A sum of squares for a compass model on an infinite decorated chain of three sites per cell

Each site has a spin ½ with Pauli matrices X, Y, Z, and a string is a product of these. H is the sum of h over all shifts of the site numbers by multiples of 3. Enclose the ground-state energy per cell, e₀, for
  (a) h = Z₁Z₂ − 2X₁X₃ + Y₂Y₃ − 2Z₂Z₆ − 3X₃X₄
  (b) h = −3Z₁Z₂ − 4Z₁Z₃ − 3X₂X₃ − 4Y₂Y₆ − X₃X₄
  (c) h = −3Z₁Z₂ − Y₁Y₃ − X₂X₃ − X₂X₆ − Z₃Z₄

Bounds are rounded outwards (lower ones down, upper ones up). Unless stated otherwise, percentages come from the rounded numbers as printed.

(a) Giving each term its own lowest eigenvalue, e₀ ≥ −9. The aim is to write the energy as a constant plus squares A†A, whose means cannot be negative. H is unchanged by shifts. Average the ground state over them, and write ≃ between operators that then have equal means. In A†A, two strings with real coefficients leave a cross term only if they commute, and a relative factor i reverses that. Take
  A₁ = 2 − X₃X₄ + Z₄Z₅ − X₁X₄
    A₁² = 7 − 4X₃X₄ + 4Z₄Z₅ − 4X₁X₄ + 2X₁X₃ ≃ 7 − 4X₃X₄ + 4Z₁Z₂ − 4X₁X₄ + 2X₁X₃
  A₂ = 5X₄ − 10X₆ + 4X₇ − 2iY₅Z₆ − 4iZ₂Y₆
    A₂†A₂ = 161 − 100X₄X₆ + 40X₄X₇ − 80X₆X₇ + 40Y₅Y₆ − 80Z₂Z₆ ≃ 161 − 100X₁X₃ + 40X₁X₄ − 80X₃X₄ + 40Y₂Y₃ − 80Z₂Z₆
Let W = 10A₁² + A₂†A₂, and compare it with the energy term by term:
operator | coefficient in W | in 40h
Z₁Z₂ | 10·4 = 40 | 40
X₁X₃ | 10·2 − 100 = −80 | −80
Y₂Y₃ | 40 | 40
Z₂Z₆ | −80 | −80
X₃X₄ | 10·(−4) − 80 = −120 | −120
X₁X₄ | 10·(−4) + 40 = 0 | 0
1 | 10·7 + 161 = 231 | 0
So 40h ≃ W − 231. As ⟨W⟩ ≥ 0, e₀ ≥ −5.775.

For an upper bound, start from the uniform mixture with X₁X₃ = X₃X₄ = 1, repeated every three sites. With c = cos θ and s = sin θ, U = exp(iθG/2) has U†PU = cP + i·sPG if P anticommutes with G. Apply U, with all its repeats, in turn for
  G = Z₂Y₆X₇, c₁ = 12/13, s₁ = 5/13
  G = X₁Y₂Z₃, c₂ = 40/41, s₂ = 9/41
  G = Y₁Z₂X₃, c₃ = 40/41, s₃ = −9/41
Only products of the fixed strings have nonzero means in the starting state, so ⟨Z₁Z₂⟩ = c₁c₂s₃ = −4320/21853, ⟨X₁X₃⟩ = ⟨X₃X₄⟩ = c₁c₂c₃ = 19200/21853, ⟨Y₂Y₃⟩ = −c₁s₂ = −108/533, ⟨Z₂Z₆⟩ = s₁c₂c₃ = 8000/21853. This gives ⟨h⟩ = −4320/21853 − 2·(19200/21853) − 108/533 − 2·(8000/21853) − 3·(19200/21853) ≤ −5.5254.

Hence −5.775 ≤ e₀ ≤ −5.5254, a gap of 4.5% of the trial energy's depth below the spectrum's mean (at 0). A ring of 12 sites gives −5.589 (uncertified). Of the unrounded lower bound's slack in that ring, in shares rounded to add up, the squares in turn hold 69%, 31%.

(b) Term by term, e₀ ≥ −15. Average as before. Take
  A₁ = 12 − 9Z₁Z₂ − 4X₂X₃ − 5Y₂Y₆ − X₂X₄
    A₁² = 267 − 216Z₁Z₂ − 96X₂X₃ − 120Y₂Y₆ − 24X₂X₄ + 8X₃X₄
  A₂ = 4Y₂ − 10Y₆ + 7iZ₄X₆ − 3iX₅Z₆ − 2iZ₆X₇
    A₂†A₂ = 178 − 80Y₂Y₆ − 140Z₄Z₆ − 60X₅X₆ − 40X₆X₇ + 12X₅X₇ ≃ 178 − 80Y₂Y₆ − 140Z₁Z₃ − 60X₂X₃ − 40X₃X₄ + 12X₂X₄
Let W = A₁² + 2A₂†A₂:
operator | in W | in 72h
Z₁Z₂ | −216 | −216
Z₁Z₃ | 2·(−140) = −280 | −288
X₂X₃ | −96 + 2·(−60) = −216 | −216
Y₂Y₆ | −120 + 2·(−80) = −280 | −288
X₃X₄ | 8 + 2·(−40) = −72 | −72
X₂X₄ | −24 + 2·12 = 0 | 0
1 | 267 + 2·178 = 623 | 0
So 72h ≃ W − 623 − 8Z₁Z₃ − 8Y₂Y₆. As ⟨W⟩ ≥ 0 and no string's mean exceeds 1 in size, e₀ ≥ (−623 − 8 − 8)/72 = −71/8 = −8.875.

For an upper bound, start from the uniform mixture with Z₁Z₂ = Z₁Z₃ = 1, repeated every three sites. Apply U, with all its repeats, in turn for
  G = Z₁X₂Y₆, c₁ = 15/17, s₁ = 8/17
  G = Z₁X₂Y₃, c₂ = 24/25, s₂ = −7/25
Then ⟨Z₁Z₂⟩ = ⟨Z₁Z₃⟩ = c₁c₂ = 72/85, ⟨X₂X₃⟩ = −c₁s₂ = 21/85, ⟨Y₂Y₆⟩ = s₁c₂ = 192/425, ⟨X₃X₄⟩ = 0. This gives ⟨h⟩ = −3·(72/85) − 4·(72/85) − 3·(21/85) − 4·(192/425) = −3603/425 ≤ −8.4776.

Hence −8.875 ≤ e₀ ≤ −8.4776, a gap of 4.7% of the trial energy's depth below the spectrum's mean (at 0). A ring of 12 sites gives −8.603. The squares hold 22%, 48%, and the leftover terms 30%.

(c) Term by term, e₀ ≥ −7. Average as before. Take
  A₁ = 5 − 6Z₁Z₂ + 2iZ₁Y₂X₃ − 2iX₁Z₂Y₃ + iX₂Y₆Z₇
    A₁†A₁ = 70 − 60Z₁Z₂ − 24X₂X₃ − 24Y₁Y₃ + 12Z₁Y₂Y₆Z₇
  A₂ = 3X₂ − 4X₆ + 2iZ₁Y₂ − 3iY₆Z₇
    A₂†A₂ = 38 − 24X₂X₆ − 12Z₁Z₂ − 24Z₆Z₇ − 12Z₁Y₂Y₆Z₇ ≃ 38 − 24X₂X₆ − 12Z₁Z₂ − 24Z₃Z₄ − 12Z₁Y₂Y₆Z₇
Let W = A₁†A₁ + A₂†A₂:
operator | in W | in 24h
Z₁Z₂ | −60 − 12 = −72 | −72
Y₁Y₃ | −24 | −24
X₂X₃ | −24 | −24
X₂X₆ | −24 | −24
Z₃Z₄ | −24 | −24
Z₁Y₂Y₆Z₇ | 12 − 12 = 0 | 0
1 | 70 + 38 = 108 | 0
So 24h ≃ W − 108. Thus e₀ ≥ −9/2 = −4.5.

For an upper bound, start from the uniform mixture with Z₁Z₂ = Z₃Z₄ = 1, repeated every three sites. Apply U, with all its repeats, in turn for
  G = X₂Y₃Z₄, c₁ = 24/25, s₁ = −7/25
  G = X₂Y₆Z₇, c₂ = 40/41, s₂ = −9/41
  G = X₁Z₂Y₃, c₃ = 40/41, s₃ = 9/41
Then ⟨Z₁Z₂⟩ = c₁c₂c₃ = 1536/1681, ⟨Y₁Y₃⟩ = c₁c₂s₃ = 1728/8405, ⟨X₂X₃⟩ = −s₁c₂ = 56/205, ⟨X₂X₆⟩ = −c₁s₂c₃² = 13824/68921, ⟨Z₃Z₄⟩ = c₁c₂c₃² = 61440/68921. This gives ⟨h⟩ = −3·(1536/1681) − 1728/8405 − 56/205 − 13824/68921 − 61440/68921 ≤ −4.3120.

Hence −4.5 ≤ e₀ ≤ −4.3120, a gap of 4.4% of the trial energy's depth below the spectrum's mean (at 0). A ring of 12 sites gives −4.361. The squares hold 43%, 57%.